Ring puckering of 1,3-cyclobutanedione

Let x measure the puckering of the four-membered ring in 1,3-cyclobutanedione (SMILES O=C1CC(=O)C1), as mass-weighted distance from planarity along a relaxed path, in units of 2 √u Å. In cm⁻¹, on the whole line,

H = −4.21 d²/dx² + V, V = 179.9x² + 68x⁴.

V was fitted to MP2/def2-TZVP energies for |x| ≤ 1.3 (rms error 0.5 cm⁻¹); the rounded numbers define H. Bound the lowest even and odd levels, E₀ and E₁, and their difference δ. All claims are about this model, not about experiment.

Bounds, including derived ones and any figure marked "at most", are rounded outwards (lower ones down, upper ones up). Widths, ratios and the percentage come from the printed numbers.

V has a single minimum, at x = 0, with harmonic quantum 55.04. A tangent to V as a function of x² is an oscillator that lies under it:

V ≈ −0.3332 + 189.42x² + 68(x² − 0.07)².

Dropping the last term gives E₀ ≥ 27.906, from −0.3332 + √(4.21·189.42). That falls short of the best upper bound below by 2.5% of the zero-point energy, 28.61. The tangent at x² = 0.2 gives E₁ ≥ 85.863, from −2.7200 + 3√(4.21·207.1).

Bazley and Fox keep part of what was dropped: R² ≥ RPR for any projector P. For that take

V = −220.32 + 424.7x² + 68(x² − 1.8)².

Its oscillator has states |n⟩ at −220.32 + 42.2846(2n + 1), and R = x² − 1.8 has ⟨n|R|n⟩ = 0.04978(2n + 1) − 1.8 and ⟨n + 2|R|n⟩ = 0.04978√((n + 1)(n + 2)). The rest of V is 68R². With P on the first N states of a given parity, only finitely many levels move. For N = 1, R|0⟩ = −1.75|0⟩ + 0.0704|2⟩, so the even block is

[30.267, −8.379; −8.379, −8.560],

with lowest eigenvalue at least −10.30; the first unmoved even level is 160.2. The smaller of the two bounds E₀, and is still below the tangent bound. Upper ends in the table are Ritz values in the same N + 1 states.

N | E₀ | E₁ | δ | width/final δ | time
1 | [−11, 29] | [68, 88] | [39, 99] | 1.0 | 7 ms
2 | [28.6119, 28.6145] | [87.778, 87.806] | [59.163, 59.195] | 0.00054 | 8 ms
3 | [28.61353, 28.61434] | [87.8014, 87.8053] | [59.1870, 59.1918] | 8.1×10⁻⁵ | 8 ms
4 | [28.6143155, 28.6143229] | [87.805169, 87.805187] | [59.190846, 59.190872] | 4.4×10⁻⁷ | 9 ms
5 | [28.61432254, 28.61432269] | [87.8051846, 87.8051863] | [59.190861, 59.190864] | 5.1×10⁻⁸ | 9 ms

The two brackets separate at N = 1. At N = 2 the lower bound on E₀ is off by at most 0.0025 and the upper one by at most 0.00018. The last row also gives E₂ in [150.62893, 150.62895] and E₃ in [216.59478, 216.59482]. So the fundamental of 1,3-cyclobutanedione is 1.075 times the harmonic one, and the next spacing, in [62.823743, 62.823766], is provably larger than δ.

With the same V and other masses, and R chosen afresh for each:

change | kinetic coefficient | N | E₀ | δ | lower end/59.190861
D for H throughout | 3.49 | 5 | [25.9699, 25.9700] | [53.590, 53.591] | 0.905
T for H throughout | 3 | 5 | [24.0203, 24.0204] | [49.475, 49.476] | 0.836

Gaps and ratios use the printed bounds unless stated. Intermediate decimals and uncertified values are each rounded from full precision. The final bounds are the row N = 5, and the worked block is the row N = 1.